A strict-correlation bound on the ground state of three electrons hopping on 11 sites of a kagome lattice

A finite lattice model has three spin-polarized electrons, at most one per site. Along two unit vectors at 60°, the sites are A (1,0), B (0,1), C (1,1), D (2,1), E (3,1), F (1,2), G (3,2), H (0,3), J (1,3), K (2,3), L (1,4):

   A
  B C D E
     F   G
    H J K
       L

The Coulomb pair energy 60/r is rounded to w = 60, 35, 30, 23, 20, 17, 17, 15 at squared distances r² = 1, 3, 4, 7, 9, 12, 13, 16. A neutralizing background, −(3/11)Σ_j w_ij, gives the rounded site energies v = A −82, B −84, C −109, D −109, E −92, F −119, G −90, H −95, J −113, K −100, L −85. With n_i counting the particles on site i, the Hamiltonian is Ĥ = T + Σ v_i n_i + W, where W is the total repulsion and T hops with amplitude −t = −20 along the bonds AB, AC, BC, CD, CF, DE, DF, EG, FH, FJ, GK, HJ, JK, JL, KL. E₀ is its lowest eigenvalue.

Bounds are rounded outwards (lower ones down, upper ones up). Gaps come from the printed numbers.

The pair energies are
   B  C  D  E  F  G  H  J  K  L
A 60 60 35 23 30 17 23 20 17 15
B    60 30 20 35 17 30 23 17 17
C       60 30 60 23 35 30 23 20
D          60 60 35 30 35 30 23
E             35 60 23 30 35 23
F                30 60 60 35 30
G                   23 35 60 30
H                      60 30 35
J                         60 60
K                            60

Upper bounds. Without hopping, a best configuration (list of occupied sites) is CEJ, with repulsion 30 + 30 + 30 = 90 and site energy −314, so E₀ ≤ −224. A trial vector from diagonalizing 165 states gives E₀ ≤ −338.83, with ⟨n⟩ = A 0.19, B 0.19, C 0.42, D 0.17, E 0.37, F 0.24, G 0.40, H 0.20, J 0.44, K 0.24, L 0.14. Gaps are relative to the 114.83 that hopping gains.

Lower bounds. For any potential u, Ĥ = (T + Σ (v_i + u_i) n_i) + (W − Σ u_i n_i). The first part describes free fermions, and is at least the sum of its lowest filled levels, which are rounded down here. The second is classical, and is at least its minimum over the 165 configurations.
1. Take u = 0. The filled levels sum to −169.00 − 145.41 − 124.98 = −439.39. The classical minimum is 60, at BEL. So E₀ ≥ −379.39 (gap 35%).
2. Take u = −v, which leaves bare hopping. The filled levels sum to −60.58 − 44.82 − 28.29 = −133.69. The classical minimum is 90 − 314 = −224, at CEJ (tied with CGJ). So E₀ ≥ −357.69 (gap 16%).
3. Take the mean field of the trial occupations, Σ_{j≠i} w_ij ⟨n_j⟩, rounded and shifted: u = (0, 2, 11, 35, 8, 39, 5, 15, 16, 22, 9). The filled levels sum to −146.73 − 131.68 − 111.99 = −390.40. The classical minimum is 77 − 59 = 18, at BDK (tied with DHK). So E₀ ≥ −372.40 (gap 29%).
4. Maximize over u, which is Kohn–Sham theory with the strictly correlated functional, and round: u = (0, 5, 22, 27, 14, 37, 12, 18, 26, 17, 9). The filled levels sum to −143.45 − 127.53 − 107.53 = −378.51. The classical minimum is 77 − 49 = 28, at AFG (tied with 10 others). So E₀ ≥ −350.51 (gap 10%).

Before u is rounded, mixtures of the free ground states and of the classical minima share one density, A 0.16, B 0.15, C 0.39, D 0.21, E 0.30, F 0.30, G 0.37, H 0.21, J 0.43, K 0.33, L 0.15 (uncertified). The determinant of the filled levels is itself a trial state, with energy at most −336.4. The gap of 11.68 has two sources: the trial vector lies 1.95 above step 4's sum of levels and 9.73 above its classical minimum. Eight of the vector's likeliest configurations are
configuration | repulsion W | Σu | W − Σu above its minimum | probability
CGJ | 23 + 30 + 35 = 88 | 60 | 0 | 0.080
CEJ | 30 + 30 + 30 = 90 | 62 | 0 | 0.072
BEJ | 20 + 23 + 30 = 73 | 45 | 0 | 0.033
AGJ | 17 + 20 + 35 = 72 | 38 | 6 | 0.032
AEJ | 23 + 20 + 30 = 73 | 40 | 5 | 0.032
BGJ | 17 + 23 + 35 = 75 | 43 | 4 | 0.032
CGH | 23 + 35 + 23 = 81 | 52 | 1 | 0.031
CFG | 60 + 23 + 30 = 113 | 71 | 14 | 0.024

Changing the hopping, with u optimized anew and each gap relative to that hopping's gain:
t | E₀ ≥, with u = 0 | E₀ ≥, best u | E₀ ≤ | gap
1 | −282.3 | −227.52 | −225.63 | 116%
3 | −286.5 | −238.99 | −232.77 | 71%
10 | −317.5 | −284.16 | −273.87 | 21%
20 | −379.4 | −350.51 | −338.83 | 10%
30 | −444.4 | −417.16 | −404.91 | 6.8%
100 | −909.5 | −884.71 | −871.57 | 2.0%